The magnetization curve of the spin-(½, ½, 1) Heisenberg chain of edge-sharing pentagons

Each cell n ∈ ℤ has spins aₙ, bₙ and cₙ of lengths ½, ½ and 1 (ħ = 1), and

H = H₀ − h Sᶻ_total, with H₀ = Σₙ [aₙ·bₙ₊₁ + 0.5 (bₙ·cₙ + cₙ·aₙ₊₁) + aₙ·bₙ].

Bound M, the ground state's Sᶻ per cell, for h ≥ 0.

Bounds on energies, M and h are rounded outwards (lower ones down, upper ones up). Widths come from the printed bounds.

Let e(h) be the ground-state energy per cell. At h = 1.2, the translates of

K = a₁·b₂ + 0.5 b₁·c₁ + 0.5 c₁·a₂ + 0.5 a₁·b₁ + 0.5 a₂·b₂ − 0.56 aᶻ₁ − 0.64 aᶻ₂ − 0.64 bᶻ₁ − 0.56 bᶻ₂ − 1.2 cᶻ₁

add up to H. The lowest sectors of K begin at −2.072 for total Sᶻ = 0 (14 states), −2.28601 for 1 (11), −2.183 for 2 (5) and −1.4 for 3 (1). So e(1.2) ≥ −2.287.

Below, L ≤ e comes in the same way from clusters of up to eight spins, with the best added operator that cancels between translates. These are separate certificates, which are not printed, and L(1.2) = −2.216 improves on the bound from K. A matrix-product state with ⟨H₀⟩ ≤ ε and magnetization m (both rounded safely) gives e ≤ U = ε − hm, rounded up. Reversing all spins shows that M ≥ 0 for h > 0. A ground state at h is a trial state at h′, so (h′ − h)M ≤ U(h) − L(h′), and the best h′ on each side gives the last column. A cluster certificate proves M = 2 for h > 2.501.

h | ε | m | U | L | proved M
0 | −1.2803 | 0 | −1.2803 | −1.31 | within ±0.25
0.2 | −1.2469 | 0.1887 | −1.2846 | −1.33 | 0 to 0.75
0.4 | −1.0908 | 0.7293 | −1.3825 | −1.433 | 0.26 to 1.03
0.6 | −0.9624 | 1 | −1.5624 | −1.6 | 0.64 to 1.09
0.8 | −0.9624 | 1 | −1.7624 | −1.795 | 0.82 to 1.14
1 | −0.8967 | 1.0695 | −1.9662 | −1.997 | 0.91 to 1.22
1.2 | −0.82 | 1.1395 | −2.1874 | −2.216 | 0.98 to 1.29
1.4 | −0.7354 | 1.2046 | −2.4218 | −2.452 | 1.06 to 1.36
1.6 | −0.6346 | 1.2717 | −2.6693 | −2.7 | 1.13 to 1.43
1.8 | −0.5113 | 1.3442 | −2.9308 | −2.964 | 1.19 to 1.51
2 | −0.3546 | 1.4265 | −3.2076 | −3.241 | 1.26 to 1.59
2.2 | −0.1408 | 1.5281 | −3.5026 | −3.532 | 1.34 to 1.70
2.4 | 0.2268 | 1.6871 | −3.8222 | −3.841 | 1.45 to 1.89
2.6 | 1 | 2 | −4.2 | −4.2 | 2

The trial states stay at m ≈ 1 (1/2 of saturation) from h = 0.6 to 0.8, but with U − L up to 0.0376 there, M is held only loosely. The trial state at h = 0.6 has, averaged over n, ⟨aᶻₙ⟩ = 0.031, ⟨bᶻₙ⟩ = 0.031, ⟨cᶻₙ⟩ = 0.938, ⟨aₙ·bₙ₊₁⟩ = −0.523, ⟨bₙ·cₙ⟩ = −0.145, ⟨cₙ·aₙ₊₁⟩ = −0.145 and ⟨aₙ·bₙ⟩ = −0.294.

At h = 0.8, the rows 0.4 and 1.2 give (−1.433 + 1.7624)/0.4 ≤ M ≤ (−1.7624 + 2.216)/0.4. That interval depends on the cluster (a run of sites in the order a₁, b₁, c₁, a₂, …) as follows. The row a₁…b₂ beats the −2.287 of K on the same cluster, because K has only simple weights and no other added operator.

best of up to three clusters of each length, by the sum of both L | L(0.4) | L(1.2) | M(0.8) | width, as a part of saturation | time
a₁…b₂ | −1.782 | −2.285 | 0 to 1.31 | 66% | 0.08 s
a₁…c₂ | −1.606 | −2.248 | 0.39 to 1.22 | 42% | 0.3 s
c₁…c₃ | −1.452 | −2.239 | 0.77 to 1.20 | 22% | 0.8 s
first table (up to 8 spins) | −1.433 | −2.216 | 0.82 to 1.14 | 16% | 3 s

The rounded table can't prove an exactly flat plateau, but it limits how wide one can be. A state of magnetization M has ⟨H₀⟩ ≥ L + hM for every row of the first table. To be a ground state it must lie at or below every trial energy, which is possible only between the fields listed here for chosen values of M.

M | ⟨H₀⟩ ≥ | lowest h | highest h
0 | −1.31 | 0 | (−1.0908 + 1.31)/0.7293 ≤ 0.31
1 | −0.995 | (−0.995 + 1.0908)/(1 − 0.7293) ≥ 0.35 | (−0.82 + 0.995)/(1.1395 − 1) ≤ 1.26